The one-dimensional soft-Coulomb model of [He–H–H–H–H]²⁺

Four electrons on a continuous line repel by w(r) = 1/√(r² + 1), in atomic units. Fixed nuclei of charges 2, 1, 1, 1 and 1 at x = −5, −3.5, −0.5, 2 and 5 attract each with v(x) = −2/√((x + 5)² + 1) − 1/√((x + 3.5)² + 1) − 1/√((x + 0.5)² + 1) − 1/√((x − 2)² + 1) − 1/√((x − 5)² + 1). E is the lowest singlet, and E′ the lowest triplet. Nuclear repulsion is not included.

Bounds, including those on v and orbital energies, are rounded outwards (lower ones down, upper ones up). Gaps come from the printed numbers.

Cutting the line at ±13 with Neumann conditions can only lower E, and v ≥ −0.555 outside. With one, two, three or four electrons out there, their repulsion dropped and the rest bounded as below, the energy is at least −6.182 − 0.555 = −6.737, −4.576 − 2 × 0.555 = −5.686, −2.632 − 3 × 0.555 = −4.297 or −4 × 0.555 = −2.220. So a lower bound for |x| < 13 holds on the whole line, up to −6.737.

At the nuclei, v(−5) = −2 − 1/√3.25 − 1/√21.25 − 1/√50 − 1/√101 = −3.013, v(−3.5) = −2/√3.25 − 1 − 1/√10 − 1/√31.25 − 1/√73.25 = −2.721, v(−0.5) = −2/√21.25 − 1/√10 − 1 − 1/√7.25 − 1/√31.25 = −2.300, v(2) = −2/√50 − 1/√31.25 − 1/√7.25 − 1 − 1/√10 = −2.149 and v(5) = −2/√101 − 1/√73.25 − 1/√31.25 − 1/√10 − 1 = −1.811. Inside the cuts, orbitals 1 to 5 have energies of at least −2.632, −2.114, −1.936, −1.723, −1.493. Dropping w gives E ≥ −2 × 2.632 − 2 × 2.114 = −9.492.

A preliminary trial state gives E ≤ −7.31. Bazley's inequality w ≥ P[P(w + c)⁻¹P]⁻¹P − c holds for any projection P and shift c > 0. If P keeps the orbital products with energy under the cutoff −7.31 + 6c, all others stay at or above −7.31, and a finite matrix gives the bound. Projected singly, the pairs in the orbitals (1,1,2,2), even or odd under exchange, would trade means for harmonic means:
pair | number | ⟨w⟩ | 1/⟨1/(w + 0.02)⟩ − 0.02
(1,1) even | 1 | 0.738 | 0.667
(1,2) odd | 3 | 0.380 − 0.047 ≈ 0.333 | 0.279
(1,2) even | 1 | 0.380 + 0.047 ≈ 0.427 | 0.312
(2,2) even | 1 | 0.527 | 0.388
First order is about −9.492 + 0.738 + 3 × 0.333 + 0.427 + 0.527 ≈ −6.801. The cutoff −7.19 keeps 125 singlets and gives −7.334. The best trial state's main configurations in the first eight orbitals have these uncertified weights.
orbitals | energy | in that matrix's lowest state | in the best trial state
(1,1,2,3) | −2 × 2.632 − 2.114 − 1.936 = −9.314 | 0.3059 | 0.3050
(1,1,2,4) | −2 × 2.632 − 2.114 − 1.723 = −9.101 | 0.2456 | 0.2425
(1,1,2,2) | −2 × 2.632 − 2 × 2.114 = −9.492 | 0.1786 | 0.1778
(1,1,2,5) | −2 × 2.632 − 2.114 − 1.493 = −8.871 | 0.1039 | 0.1020
(1,1,3,3) | −2 × 2.632 − 2 × 1.936 = −9.136 | 0.0435 | 0.0442
(1,1,3,5) | −2 × 2.632 − 1.936 − 1.493 = −8.693 | 0.0341 | 0.0341
(1,1,3,4) | −2 × 2.632 − 1.936 − 1.723 = −8.923 | 0.0231 | 0.0232
all others | – | 0.0653 | 0.0712

Rayleigh–Ritz with walls at ±13 gives upper bounds, and gaps are relative to w's effect, 2.17.
c | cutoff | Neumann states | lower | upper | gap | time
0.02 | −7.19 | 125 | −7.334 | −7.315 | 0.88% | 0.12 s
0.15 | −6.41 | 353 | −7.3253 | −7.3185 | 0.31% | 0.24 s
0.3 | −5.51 | 923 | −7.3222 | −7.3194 | 0.13% | 0.77 s
So −7.3222 ≤ E ≤ −7.3194. Removing electrons in turn (the least spin is lowest, by Lieb–Mattis) leaves [He–H–H–H–H]³⁺ in [−6.18044, −6.17955], costing 1.13896 to 1.14265, then [He–H–H–H–H]⁴⁺ in [−4.57524, −4.57523], costing 1.60431 to 1.60521, then [He–H–H–H–H]⁵⁺ in [−2.63120, −2.63119], costing 1.94403 to 1.94405.

The same method encloses the other state.
state | bound without w (inside the cuts) | main orbitals and weight | lower | upper | minus E
lowest triplet | −9.314 | (1,1,2,4), 42% | −7.2749 | −7.2718 | [0.0445, 0.0504]

Moving the five nuclei gives:
spacings | nuclear repulsion | that plus E | E′ − E (≥ 0 by Lieb–Mattis)
0.5, 2, 1.5, 2 | 5.5230 | [−3.4363, −3.4325] | [0.1832, 0.1915]
1, 2.5, 2, 2.5 | 4.3348 | [−3.7120, −3.7087] | [0.0899, 0.0996]
1.5, 3, 2.5, 3 | 3.50357 | [−3.8187, −3.8158] | [0.0445, 0.0504]
2, 3.5, 3, 3.5 | 2.9213 | [−3.8208, −3.8149] | [0.0175, 0.0297]
3, 4.5, 4, 4.5 | 2.1816 | [−3.7221, −3.7144] | [0, 0.0139]
So along this path the total has a local minimum between (1, 2.5, 2, 2.5) and (3, 4.5, 4, 4.5).